BH⁵⁺ at a bond length of 2, 2pσ state: a lower bound for an excited state, by cutting at its nodes

An electron moves around two fixed nuclei on the z axis: A, of charge 5, at z = −1, and B, of charge 1, at z = 1. The boron nucleus is A, not B. The electron's distances are a from A and b from B. In atomic units, without the constant Coulomb energy between A and B,
  H = −∇²/2 + V, with V = −5/a − 1/b.
Use the prolate spheroidal coordinates λ = (a + b)/2 and μ = (a − b)/2, and let p = λ² − μ², so that λ ≥ 1, −1 ≤ μ ≤ 1 and V = 4μ/p − 6λ/p. The eigenfunctions with angular momentum 0 about the axis can be taken to be a function of λ times a function of μ. E is the energy of the one with no nodes in λ and one node in μ, named here by its united-atom limit. Numerically, E ≈ −3.84435 (computed). The task is to prove E ≥ −3.85 without a basis set.

On functions of λ and μ, 2p(H + 3.85) acts as the sum of
  L = −(λ² − 1)∂²/∂λ² − 2λ∂/∂λ + 7.7λ² − 12λ and
  M = −(1 − μ²)∂²/∂μ² + 2μ∂/∂μ + 8μ − 7.7μ².
Let F be L's eigenvalue with no nodes, and G be M's with one node. If −3.85 is replaced by a higher energy, F + G falls, because p > 0, and it vanishes at E. So the claim is that F + G ≥ 0. Numerically F ≈ −0.0365 and G ≈ 0.0505, so the two lower bounds can afford to lose 0.0140 between them.

To bound an eigenvalue with n nodes, cut the range at any n points. Vanishing there is n conditions, so by the min–max principle the eigenvalue is at least the lowest of the pieces' own lowest eigenvalues, for functions that vanish at the cuts. Nothing is lost if the cuts are at the true nodes. By Barta's inequality, a piece's lowest eigenvalue is at least the infimum of w = Lφ/φ, or Mφ/φ, for any smooth φ that is positive inside it. Take φ to be exp(−S) times a factor that vanishes at the cuts, with separate coefficients in S on each piece. Each round works on one variable, and first tries moving its cuts, if any are free to move. If there are none, or that wins back too little of the loss, it adds a term instead. The terms to try are drawn at random from a short list, with some constants sized from the computed mean of λ. They are judged by the total over the pieces, since moving the cuts can share out a gain. Optimized values are only computed. The losses come from the printed numbers, as does the final percentage, which is rounded up.

λ needs no cut.
On λ ≥ 1, with φ = exp(−αλ),
  w = −α²(λ² − 1) + (2α − 12)λ + 7.7λ².
The best choice is α ≈ 2.16, for which inf w ≈ −0.194.

First cut μ at the node of the united atom's spherical harmonic, μ = 0.
On −1 ≤ μ ≤ 0, with φ = −μ exp(−αμ),
  w = 2α(1 − μ²)/μ + 2 − α²(1 − μ²) + (8 − 2α)μ − 7.7μ².
The best choice is α ≈ 0.000, for which inf w ≈ −13.7.
On 0 ≤ μ ≤ 1, with φ = μ exp(−αμ),
  w = 2α(1 − μ²)/μ + 2 − α²(1 − μ²) + (8 − 2α)μ − 7.7μ².
The best choice is α ≈ 0.001, for which inf w ≈ 2.3.

Round 1. The bounds lose 0.16 on F and 14 on G, so work on G. The lowest piece is −1 ≤ μ ≤ 0. A piece's level rises as it shrinks, so adjust the cut numerically, towards equal bounds. Rounded, the new cut is at μ = −0.78, and inf w on the pieces is −2.63 and −2.56.

Round 2. The bounds lose 0.16 on F and 2.7 on G, so work on G. An attempt to move the cut gains little. The piece whose bound is furthest below its own computed level is −0.78 ≤ μ ≤ 1, where the best S is about 1.992μ, for which w is −0.7, 0.8, 1.1, 0.2 and −1.9 at μ = −0.7, −0.3, 0.1, 0.5 and 0.9. Try another term in S:
  term | inf w on each piece
  ln(1 + μ²) | −2.34, −0.24
  ln(2 + μ) | −2.30, −0.53
  μ³ | −2.30, −1.75
Keep ln(1 + μ²), which has the highest total, so that S = αμ + β ln(1 + μ²).

Round 3. The bounds lose 0.16 on F and 2.4 on G, so work on G. The lowest piece is −1 ≤ μ ≤ −0.78. A piece's level rises as it shrinks, so adjust the cut numerically, towards equal bounds. Rounded, the new cut is at μ = −0.81, and inf w on the pieces is −0.37 and −0.53.

Round 4. The bounds lose 0.16 on F and 0.58 on G, so work on G. An attempt to move the cut gains little. The piece whose bound is furthest below its own computed level is −0.81 ≤ μ ≤ 1, where the best S is about 1.6683μ − 0.7024 ln(1 + μ²), for which w is −0.18, −0.53, 0.30, 1.58 and 0.29 at μ = −0.7, −0.3, 0.1, 0.5 and 0.9. Try another term in S:
  term | inf w on each piece
  ln(2 − μ) | −0.35, 0.04
  μ³ | −0.35, −0.42
  1/(2 − μ) | −0.35, 0.06
  μ⁶ | −0.35, −0.19
  1/(2 + μ) | −0.35, −0.53
Keep 1/(2 − μ), which has the highest total, so that S = αμ + β ln(1 + μ²) + γ/(2 − μ).

Round 5. The bounds lose 0.16 on F and 0.40 on G, so work on G. The lowest piece is −1 ≤ μ ≤ −0.81. A piece's level rises as it shrinks, so adjust the cut numerically, towards equal bounds. Rounded, the new cut is at μ = −0.8146, and inf w on the pieces is 0.006 and 0.005.

Round 6. The bounds lose 0.16 on F and 0.046 on G, so work on F. The best S is about 2.16λ, for which w is 0.02, −0.19, 0.38, 7.91 and 44.42 at λ = 1, 1.3, 1.7, 2.9 and 5.1. Try another term in S:
  term | inf w
  λ³ | not tried, as it would send w to −∞ for large λ
  ln(1 + λ) | −0.0489
  λ² | not tried, as it would send w to −∞ for large λ
  1/(2 + λ) | −0.0376
  1/(1 + λ) | −0.0465
Keep 1/(2 + λ), so that S = αλ + β/(2 + λ).

Round 7. The bounds lose 0.0011 on F and 0.046 on G, so work on G. An attempt to move the cut gains little. The piece whose bound is furthest below its own computed level is −0.8146 ≤ μ ≤ 1, where the best S is about 2.743μ − 0.027 ln(1 + μ²) − 2.65/(2 − μ), for which w is 0.089, 0.008, 0.087, 0.069 and 0.373 at μ = −0.7, −0.3, 0.1, 0.5 and 0.9. Try another term in S:
  term | inf w on each piece
  μ³ | 0.006, 0.018
  1/(2 + μ) | 0.006, 0.014
  ln(2 + μ) | 0.006, 0.014
  μ⁶ | 0.006, 0.011
Keep μ³, which has the highest total, so that S = αμ + β ln(1 + μ²) + γ/(2 − μ) + δμ³.

Round 8. The bounds lose 0.0011 on F and 0.045 on G, so work on G. The lowest piece is −1 ≤ μ ≤ −0.8146. A piece's level rises as it shrinks, so adjust the cut numerically, towards equal bounds. Rounded, the new cut is at μ = −0.8147, and inf w on the pieces is 0.014 and 0.016.

Round 9. The bounds lose 0.0011 on F and 0.037 on G, so work on G. An attempt to move the cut gains little. The piece whose bound is furthest below its own computed level is −0.8147 ≤ μ ≤ 1, where the best S is about 2.7742μ − 0.0206 ln(1 + μ²) − 2.77/(2 − μ) − 0.011μ³, for which w is 0.041, 0.016, 0.060, 0.050 and 0.483 at μ = −0.7, −0.3, 0.1, 0.5 and 0.9. Try another term in S:
  term | inf w on each piece
  μ⁴ | 0.014, 0.027
  μ² | 0.014, 0.047
  μ⁶ | 0.014, 0.018
Keep μ², which has the highest total, so that S = αμ + β ln(1 + μ²) + γ/(2 − μ) + δμ³ + ημ².

Round 10. The bounds lose 0.0011 on F and 0.037 on G, so work on G. The lowest piece is −1 ≤ μ ≤ −0.8147. A piece's level rises as it shrinks, so adjust the cut numerically, towards equal bounds. Rounded, the new cut is at μ = −0.81504, and inf w on the pieces is 0.0407 and 0.0412.

The bounds are now about −0.0376 and 0.0407, whose sum is safely positive. So it is enough to prove F ≥ −0.039 and G ≥ 0.039. On each piece, try subsets of the terms, and keep the fewest that leave room for rounding. Round their coefficients one at a time, optimizing the rest again. With these rounded coefficients, each piece's inequality is one for a polynomial on an interval, and is proved by Bernstein subdivision:
  λ ≥ 1: φ = exp(−S) with S = 2.654λ + 4.7/(2 + λ) gives w ≥ −0.039
  −1 ≤ μ ≤ −0.81504: φ = (−0.81504 − μ) exp(−S) with S = 2.73μ − 2.4/(2 − μ) gives w ≥ 0.039
  −0.81504 ≤ μ ≤ 1: φ = (0.81504 + μ) exp(−S) with S = 2.225μ + 0.163 ln(1 + μ²) − 0.44/(2 − μ) − 0.15μ³ − 0.44μ² gives w ≥ 0.039
Hence F + G ≥ 0, and E ≥ −3.85, which is within 0.15% of the computed E.